Weighted cluster bounds for the Hubbard model on the chain of linked pentagons at n = 1

Spin-½ electrons move on an infinite one-dimensional lattice with sites A, B, C, D and E in each cell. Each cell's bonds, with the far end's cell offset in brackets, are of four types:
  α (in pentagons): A–B, C–D, with t = 1
  β (in pentagons): A–E, D–E, with t = 1
  γ (in pentagons): B–C, with t = 1
  δ (links): D–A(1), with t = 1.5
Coordination numbers are 3 for A and D, and 2 for B, C and E.

  H = −Σ_bonds t T_ij + Σ_sites U d_i,

with T_ij = Σ_σ (c†_iσ c_jσ + h.c.), n_i = n_i↑ + n_i↓ and d_i = n_i↑ n_i↓. Here U = 6. There is n = 1 electron per site, and e is the ground-state energy per site. How well do clusters of 2 to 7 sites, and stars, bound e from below?

Bounds are rounded outwards (lower ones down, upper ones up), and levels are rounded down unless marked “about”; a tiny safety margin can shift even round values. Unless stated otherwise, gaps and percentages come from the printed numbers.

Single bonds. Sharing each site's terms equally among its bonds writes H − μ Σ n_i, with μ = 3, as a sum of two-site operators h.
  α, 2 per cell (1 = A, 2 = B): h = −T_12 + 2 d_1 + 3 d_2 − n_1 − 1.5 n_2. With N = 0 to 4 electrons the lowest levels are 0, −1.25 − 0.25√17 ≥ −2.2808, −1.25 − 0.25√89 ≥ −3.6085, −1.25 − 0.25√17 ≥ −2.2808 and 0.
  β, 2 per cell (1 = A, 2 = E): the same h as α.
  γ, 1 per cell (1 = B, 2 = C): h = −T_12 + 3(d_1 + d_2) − 1.5(n_1 + n_2). The levels are 0, −2.5, −4, −2.5 and 0.
  δ, 1 per cell (1 = D, 2 = A): h = −1.5 T_12 + 2(d_1 + d_2) − (n_1 + n_2). The levels are 0, −2.5, −1 − √10 ≥ −4.1623, −2.5 and 0.
A cell has ⟨Σ n_i⟩ = 5, so e ≥ [2 × (−3.6085) + 2 × (−3.6085) − 4 − 4.1623 + 3 × 5]/5 ≥ −1.5193.

Stars. Give each site its own terms, with μ = 3, and half of each of its bonds. Its neighbours then enter through a single orbital 2, with hopping ½√(Σt²).
  A and D: Σt² = 2 × 1² + 1.5², so h = −√1.0625 T_12 + 6 d_1 − 3 n_1, with lowest levels 0, −1.5 − 0.25√53 ≥ −3.3201, −1.5 − 0.5√26 ≥ −4.0496, −1.5 − 0.25√53 ≥ −3.3201 and 0 for N = 0 to 4.
  B and C: Σt² = 2 × 1², so h = −√0.5 T_12 + 6 d_1 − 3 n_1, with lowest levels 0, −1.5 − 0.5√11 ≥ −3.1584, −1.5 − 0.5√17 ≥ −3.5616, −1.5 − 0.5√11 ≥ −3.1584 and 0 for N = 0 to 4.
  E: Σt² = 2 × 1², so h = −√0.5 T_12 + 6 d_1 − 3 n_1, with lowest levels 0, −1.5 − 0.5√11 ≥ −3.1584, −1.5 − 0.5√17 ≥ −3.5616, −1.5 − 0.5√11 ≥ −3.1584 and 0 for N = 0 to 4.
So e ≥ [2 × (−4.0496) + 2 × (−3.5616) − 3.5616 + 3 × 5]/5 = −0.7568.

Upper bounds come from trial states. Uncorrelated sites, filled at random so as to minimize just the on-site terms, have energy 0. A Hartree–Fock state in a doubled cell (local spins up to 0.45, hardly any net spin) gives e ≤ −0.4309. Matrix-product states of bond dimension 16, 40 and 100 give e ≤ −0.5365, −0.5471 and −0.5479. A gap is the distance from a lower bound to −0.5479, relative to the energy 0.5479 gained over the uncorrelated sites.

Anderson's clusters. Averaging a ground state over the lattice's symmetries keeps its energy and gives equivalent terms equal means. The equivalent sites are A ~ D and B ~ C. So if a cluster operator h has the same total coefficient, for each type of term, as one cell of H − μ Σ n_i, then 5e − 5μ = ⟨h⟩, which is at least the lowest level λ of h over all sectors of particle number and Sᶻ. Each bound has its own best μ, and a cluster's means refer to a mixture of the lowest states of h with the right density. Several clusters (I, II, …) may share h, and then their λ add. In equal sharing, each of them counts once for every symmetric copy that it has per cell. The table gives the lower bound on e when each total is shared equally, and when the shares are optimized. Sites are named by position, so B1 is site B of cell 1.
row | sites | shape | bonds | largest sector | equal weights | optimized | gap | seconds
(a) | C0 D0 A1; D0 E0 A1; A0 B0 C0 | path; path; path | 1α 1δ; 1β 1δ; 1α 1γ | 9 | −1.0384 | −0.8886 | 62% | 0.2
(b) | A0 B0 C0; D0 E0 A1; A0 D0 E0 | path; path; path | 1α 1γ; 1β 1δ; 2β | 9 | −1.0727 | −0.8955 | 63% | 0.2
(c) | C0 D0 E0 A1; B0 C0 D0 A1; A0 D0 E0 A1 | star; path; path | 1α 1β 1δ; 1α 1γ 1δ; 2β 1δ | 36 | −0.8841 | −0.7089 | 29% | 0.8
(d) | C0 D0 E0 A1; A0 B0 C0 D0; A0 B0 D0 E0 | star; path; path | 1α 1β 1δ; 2α 1γ; 1α 2β | 36 | −0.9845 | −0.7016 | 28% | 0.8
(e) | B0 C0 D0 E0 A1; A0 B0 C0 D0 E0 | tree; 5-ring | 1α 1β 1γ 1δ; 2α 2β 1γ | 100 | −0.7626 | −0.6513 | 19% | 0.5
(f) | A0 B0 C0 D0 E0 A1 | 5-ring, one dangling site | 2α 2β 1γ 1δ | 400 | −0.7162 | −0.6097 | 11% | 0.6
(g) | D0 A1 B1 C1 D1 E1 A2 | 5-ring, two dangling sites | 2α 2β 1γ 2δ | 1225 | −0.6222 | −0.5847 | 6.7% | 0.8
Optimized, (f) with 6 sites beats every equal-weight row.

Number the sites as listed, from 1. Row (a) has bonds α 12, δ 23 in I, β 12, δ 13 in II and α 12, γ 23 in III. Its optimized weights, at μ = 3, round to
  h on I = −0.42 T_12 − 0.27 T_23 + 2 d_2 − 0.07 d_3 + 1.08 d_1 − n_2 + 0.03 n_3 − 0.54 n_1.
  h on II = −2 T_12 − 1.23 T_13 + 8.82 d_1 − 0.32 d_3 + 6 d_2 − 4.41 n_1 + 0.16 n_3 − 3 n_2.
  h on III = −1.58 T_12 − T_23 + 1.57 d_1 + 11.05 d_2 − 0.13 d_3 − 0.78 n_1 − 5.52 n_2 + 0.06 n_3.
With 0, 1, 2, … electrons the lowest levels are about 0.00, −1.29, −1.992, −1.996, −2.001, −1.30, −0.01 on I; 0.00, −5.99, −9.513, −9.513, −9.513, −5.99, 0.00 on II; 0.00, −6.15, −7.931, −7.933, −7.938, −6.15, 0.01 on III. The proved minima give e ≥ [−2.0006 − 9.5135 − 7.9382 + 3 × 5]/5 ≥ −0.8905. A separate certificate, not shown, has less rounded coefficients, and its own minima over all particle numbers give −0.8886.

Row (e) has bonds α 23, β 34, γ 12, δ 35 in I and α 12 34, β 15 45, γ 23 in II. Its optimized weights, at μ = 2.88, round to
  h on I = −1.08 T_23 − 1.31 T_34 − 0.26 T_12 − 1.5 T_35 + 10.76 d_3 + 0.89 d_5 − 0.2 d_1 + 3.61 d_2 + 2.31 d_4 − 5.33 n_3 − 0.42 n_5 + 0.1 n_1 − 1.82 n_2 − 1.15 n_4.
  h on II = −0.92(T_12 + T_34)/2 − 0.69(T_15 + T_45)/2 − 0.74 T_23 + 0.35(d_1 + d_4)/2 + 8.59(d_2 + d_3)/2 + 3.69 d_5 − 0.01(n_1 + n_4)/2 − 4.04(n_2 + n_3)/2 − 1.73 n_5.
The levels are about 0.00, −6.31, −9.04, −10.32, −10.829, −10.833, −10.829, −10.29, −9.00, −6.26, 0.13 on I; 0.00, −2.84, −4.84, −6.56, −6.77, −6.825, −6.784, −6.23, −4.14, −2.02, 1.07 on II. The proved minima give e ≥ [−10.8327 − 6.8255 + 2.88 × 5]/5 ≥ −0.6517. A separate certificate with less rounded coefficients gives −0.6513.

Row (f) has bonds α 12 34, β 15 45, γ 23, δ 46. Its optimized weights, at μ = 3.07, round to
  h = −0.56 T_12 − 1.44 T_34 − 0.35 T_15 − 1.65 T_45 − T_23 − 1.5 T_46 − 0.2 d_1 + 10.89 d_4 + 1.31 d_6 + 4.98 d_2 + 7.02 d_3 + 6 d_5 + 0.13 n_1 − 5.4 n_4 − 0.87 n_6 − 2.55 n_2 − 3.59 n_3 − 3.07 n_5.
The levels are about 0.00, −7.08, −11.86, −14.98, −17.41, −18.400, −18.398, −18.395, −17.80, −15.48, −12.41, −7.79, −0.70. The proved minimum gives e ≥ [−18.4002 + 3.07 × 5]/5 ≥ −0.6101. A separate certificate with less rounded coefficients gives −0.6097.

Row (g) has bonds α 23 45, β 26 56, γ 34, δ 12 57. In its certificate, at μ = 2.74, h is the sum over rows of the coefficient times the average of the operators.
operators | equal share | mean at equal shares (uncertified) | optimized coefficient, rounded
d_i on A and D, total 12:
  d_1, d_7 | 1/2 | 0.06 | 0.12
  d_2, d_5 | 1/2 | 0.12 | 11.88
n_i on A and D, total −5.48:
  n_1, n_7 | 1/2 | 0.99 | 0.13
  n_2, n_5 | 1/2 | 1.01 | −5.61
The terms that leave no choice add −2(T_23 + T_45)/2 − 2(T_26 + T_56)/2 − T_34 − 1.5(T_12 + T_57)/2 + 12(d_3 + d_4)/2 + 6 d_6 − 5.48(n_3 + n_4)/2 − 2.74 n_6.
The levels are about 0.00, −4.81, −9.14, −12.03, −14.54, −16.18, −16.625, −16.623, −16.36, −15.78, −14.24, −10.93, −7.15, −2.28, 2.60. The proved minimum gives e ≥ [−16.6251 + 2.74 × 5]/5 ≥ −0.5851. A separate certificate with less rounded coefficients gives −0.5847. Equal weights let ⟨d_2⟩ exceed ⟨d_1⟩ by 0.06, and the optimum brings both to about 0.10.

Reweighting (g) gains 0.0375, or 50% of its gap at equal weights. By the unrounded bounds of separate runs, reweighting only d_i gives 20% of that gain and only n_i gives under 1%.

The gap 0.0368 of (g) splits among the terms of H by the difference of their uncertified means:
term | coefficient per site | mean in the bound | in the best trial state | part of the gap
T_ij on α bonds | −0.4 | 0.51728 | 0.42604 | 0.0365
T_ij on β bonds | −0.4 | 0.69621 | 0.62354 | 0.0291
T_ij on γ bonds | −0.2 | 1.04050 | 1.06012 | −0.0039
T_ij on δ bonds | −0.3 | 1.22956 | 1.14534 | 0.0253
d_i on A and D | 2.4 | 0.10356 | 0.09434 | −0.0221
d_i on B and C | 2.4 | 0.06486 | 0.05799 | −0.0165
d_i on E | 1.2 | 0.06125 | 0.05159 | −0.0116

Result: −0.5847 ≤ e ≤ −0.5479, a gap of 6.7%. The lower bound comes from the separate certificate for row (g). The best mean-field energy found, −0.4309, is too high by 0.1170 to 0.1538.